Entropy of a four-state model with exclusions up to second neighbours on the square lattice

Each site of the infinite square lattice is in one of the states a, b, c, d. Nearest neighbours may not form the pairs bd, cc or cd, and diagonal neighbours may not form the pairs aa, bb, cc or dd, in either order. All allowed configurations have weight 1. Bound κ = lim Z^(1/N), where Z sums these weights on a rectangle of N sites with free boundaries. The entropy per site is ln κ.

Bounds are rounded outwards (lower ones down, upper ones up), and the gaps between them come from the printed numbers.

Let λₙ and μₙ be the growth factors of Z per row on an open strip and on a cylinder, with rows of n sites. Building Z column by column instead uses a matrix S that is symmetric, because the weights are mirror symmetric. Rayleigh's principle for S, with half of a strip as trial vector, gives κ^(n−m) ≥ λₙ/λₘ for odd m < n, and tr Sⁿ gives κⁿ ≤ μₙ for even n (Calkin–Wilf).

Each growth factor is the top eigenvalue of a transfer matrix T. Rows equivalent under spatial symmetry form one class, as do those joined by a slash, which continue alike. Entry (i, j) sums the weights of all rows of class j that can follow one of class i. Rows that are forbidden, or that nothing can follow, are left out.

Strip of 1, on a, b, c, d: T = [1 1 1 1; 1 1 1 0; 1 1 0 0; 1 0 0 1] has the characteristic factor x⁴ − 3x³ − x² + 3x + 1, so λ₁ ≈ 2.9563.
Strip of 2, on aa, ab, ac, ad, bb, bc, dd: T = [0 0 0 0 1 2 1; 0 1 1 0 0 1 0; 0 1 0 0 1 0 0; 0 0 0 1 0 0 0; 1 0 2 0 0 0 0; 1 1 0 0 0 0 0; 1 0 0 0 0 0 0] has the characteristic factor x⁵ − 8x³ − 2x² + 12x + 2, so λ₂ ≈ 2.6297. Closing it changes nothing, so μ₂ = λ₂.
Cylinder of 3, on aaa, aac, bbb, bbc/ddd: T = [0 0 1 4; 0 0 1 0; 1 3 0 0; 1 0 0 0] has the characteristic factor x² − 6, so μ₃ = √6 ≈ 2.4495.
Cylinder of 4, on aaaa, aaab, aaac, abab, abac, abad, abbb, abcb, acac, acad, adad, bbbb, bbbc, bcbc, dddd: T = [0 0 0 0 0 0 0 0 0 0 0 1 4 2 1; 0 0 0 0 0 0 0 0 0 0 0 0 0 1 0; 0 0 0 0 0 0 0 0 0 0 0 1 1 0 0; 0 0 0 1 2 0 0 2 1 0 0 0 0 1 0; 0 0 0 1 1 0 0 0 0 0 0 0 0 0 0; 0 0 0 0 0 1 0 0 0 1 0 0 0 0 0; 0 0 0 0 0 0 0 0 1 0 0 0 0 0 0; 0 0 0 1 0 0 0 1 0 0 0 0 0 0 0; 0 0 0 1 0 0 2 0 0 0 0 1 0 0 0; 0 0 0 0 0 1 0 0 0 0 0 0 0 0 0; 0 0 0 0 0 0 0 0 0 0 1 0 0 0 0; 1 0 4 0 0 0 0 0 2 0 0 0 0 0 0; 1 0 1 0 0 0 0 0 0 0 0 0 0 0 0; 1 2 0 1 0 0 0 0 0 0 0 0 0 0 0; 1 0 0 0 0 0 0 0 0 0 0 0 0 0 0], so μ₄ ≈ 3.7608.

Each eigenvalue lies between a Rayleigh quotient and the largest ratio (Tv)ᵢ/vᵢ of a positive vector (Collatz–Wielandt), and what follows uses those enclosures unrounded, or the exact values. The table takes the best m, and gives the least gap so far in ln κ over the entropy, Δ ≈ 0.30 per site. The time at n = 5 includes finding μ₅.
n | m | κ ≥ | κ ≤ | gap/Δ | time
2 | 1 | 0.8895 | 1.6217 | 200% | <0.01 s
3 | 1 | 1.0567 | – | 143% | <0.01 s
4 | 3 | 1.2760 | 1.3926 | 29% | <0.01 s
5 | 3 | 1.2929 | – | 25% | 0.02 s
6 | 5 | 1.3207 | 1.3556 | 8.7% | 0.08 s
7 | 5 | 1.3265 | – | 7.2% | 0.1 s
8 | 7 | 1.3366 | 1.3482 | 2.9% | 3 s
9 | 7 | 1.3387 | – | 2.4% | 3 s

Parity matters here: μ₅^(1/5) = 1.34488 is below κ. The trial vector may also weight the states a, b, c, d along each side of the strip: (0, 2, 1, 0) lifts √(λ₃/λ₁) from 1.0567 to 1.3429, and (0, 2, 1, 0) lifts √(λ₅/λ₃) from 1.2929 to 1.3455.

Altogether 1.3455 ≤ κ ≤ 1.3482, so 0.2967 ≤ ln κ ≤ 0.2988. With activities exp(∓0.2) for state a, μ₈ gives κ ≤ 1.2399 and κ ≤ 1.4713. By convexity, with κ ≥ 1.3455, its share ρ of the sites obeys 0.408 ≤ ρ ≤ 0.447.